The ground-state spin of Mn₁₂ as a ring of 4 linked triangles

Sites 1, 2, 3, 4, 6…10, 12 are Mn³⁺ (s = 2); sites 5, 11 are Mn⁴⁺ (s = 3/2). H = Σ J Sᵢ·Sⱼ over 16 bonds (model values, cm⁻¹):
J = 60 on 4–5, 5–6, 10–11, 11–12
J = 20 on 1–3, 7–9
J = 6 on 1–12, 3–4, 6–7, 9–10
J = −4 on 1–2, 2–3, 4–6, 7–8, 8–9, 10–12
Without diagonalizing, which total spin from 0 to 23 has the least energy E(S)? M is the total Sᶻ.

Bounds are rounded outwards (lower ones down, upper ones up). Differences and the percentage come from the printed bounds.

Lieb–Mattis fails on the loop 1–2–3–1, with its 1 antiferromagnetic bond. A best collinear state turns 3, 5, 7, 10, 12 down and frustrates 2–3, 7–8, for an energy −1072 + 2×32 = −1008 and |M| = 4. Others tie with it at |M| = 0. A matrix-product state certifies E(4) ≤ −1242.1. Any sector with a lower bound above that is out.

Split H − 58M into solvable pieces, whose minima add up to a lower bound. S(A) sums the spins on the sites A, and a ⊗ b → c gives the sizes of two spins and of their sum. M′ is a piece's own M:
  −4 S₁·S₂ is least at 2 ⊗ 2 → 4: 4×(−4) = −16; likewise S₂·S₃, S₇·S₈ and S₈·S₉
  20 S₁·S₃ − 40M′ is least at 2 ⊗ 2 → 1: 20×(−5) − 40×1 = −140; likewise S₇·S₉
  6 S₁·S₁₂ − 18M′ is least at 2 ⊗ 2 → 2: 6×(−3) − 18×2 = −54; likewise S₃·S₄, S₆·S₇ and S₉·S₁₀
  12 S₄·S₅ − 18M′ is least at 2 ⊗ 3/2 → 1/2: 12×(−4.5) − 18×(1/2) = −63; likewise S₅·S₆, S₁₀·S₁₁ and S₁₁·S₁₂
  −4 S₄·S₆ is least at 2 ⊗ 2 → 4: 4×(−4) = −16; likewise S₁₀·S₁₂
  48 S₅·S(4,6) − 22M′ is least at 3/2 ⊗ 4 → 5/2: 48×(−7.5) − 22×(5/2) = −415; likewise S₁₁·S(10,12)
Bonds in several pieces get their full J: 48 + 12 = 60 on 4–5 (and bonds equivalent by symmetry). The pieces' fields total 40 + 18 = 58 on 1, 3, 7, 9; 0 on 2, 8; 22 + 2×18 = 58 on 4, 5, 6, 10, 11, 12. The field missing on single spins costs at most 2×58×2 = 232. The sum is −4×16 − 2×140 − 4×54 − 4×63 − 2×16 − 2×415 − 232 = −1906, so at M = S, E(S) ≥ −1906 + 58S. That reaches −1242.1 at S ≈ 11.45, and excludes S ≥ 12.

A moment bound minimizes ⟨H⟩ requiring only ⟨O†O⟩ ≥ 0 for spin polynomials O of a given degree (at degree 3, scalars and vectors on connected sites), and that S² acts as S(S+1) in the moments used. Optimality adds two facts about a sector's lowest state: ⟨[H, Sᵢ·Sⱼ×Sₖ]⟩ = 0, and ⟨[O, [H, O]]⟩ ≥ 0 for O = Σ c Sᵢ·Sⱼ. Certified bounds on E(S) (costs are for S = 4), with a dash where one wasn't run:
S | multiplets | degree 1 (21 moments, <0.1 s) ≥ | degree 2 (612, 0.5 s) ≥ | + optimality (612, 0.8 s) ≥ | + degree 3 (1599, 3 s) ≥ | trial ≤
0 | 269,545 | −1574.7 | −1244.4 | −1243.9 | −1242.3 | −1241.9
1 | 776,601 | −1574.7 | −1244.5 | −1244.0 | −1242.4 | −1241.9
2 | 1,193,611 | −1574.8 | −1244.6 | −1244.1 | −1242.5 | −1241.9
3 | 1,479,191 | −1574.9 | −1244.8 | −1244.3 | −1242.5 | −1242.0
4 | 1,615,041 | −1575.1 | −1244.9 | −1244.3 | −1242.6 | −1242.1
5 | 1,606,969 | −1575.2 | −1242.5 | −1242.1 | −1240.4 | −1239.9
6 | 1,480,721 | −1572.7 | −1237.5 | – | – | –
7 | 1,274,241 | −1566.4 | −1229.6 | – | – | –
8 | 1,028,741 | −1556.3 | −1218.4 | – | – | –
9 | 780,877 | −1541.9 | −1202.9 | – | – | –
10 | 557,613 | −1522.8 | −1180.1 | – | – | –
11 | 374,341 | −1498.1 | −1147.9 | – | – | –
The spins not listed are already excluded.

Degree 1 removes none; degree 2 removes S = 6 to 11; optimality removes none; degree 3 removes S = 5. E(4) is enclosed to 0.5 cm⁻¹ (0.040% of 1242.1). The bounds don't decide among S = 0 to 4. The trial energy for S = 3 is level with that for 4 to within rounding, and E(3) is enclosed to 0.5.

Uncertified mean ⟨Sᶻᵢ⟩ at M = S = 4 in the last relaxation (trial state in brackets): 0.11 (0.10) on {1,3,7,9}, 1.97 (1.99) on {2,8}, −0.14 (−0.13) on {4,6,10,12}, 0.09 (0.08) on {5,11}. Over all sites they add up to M, apart from rounding.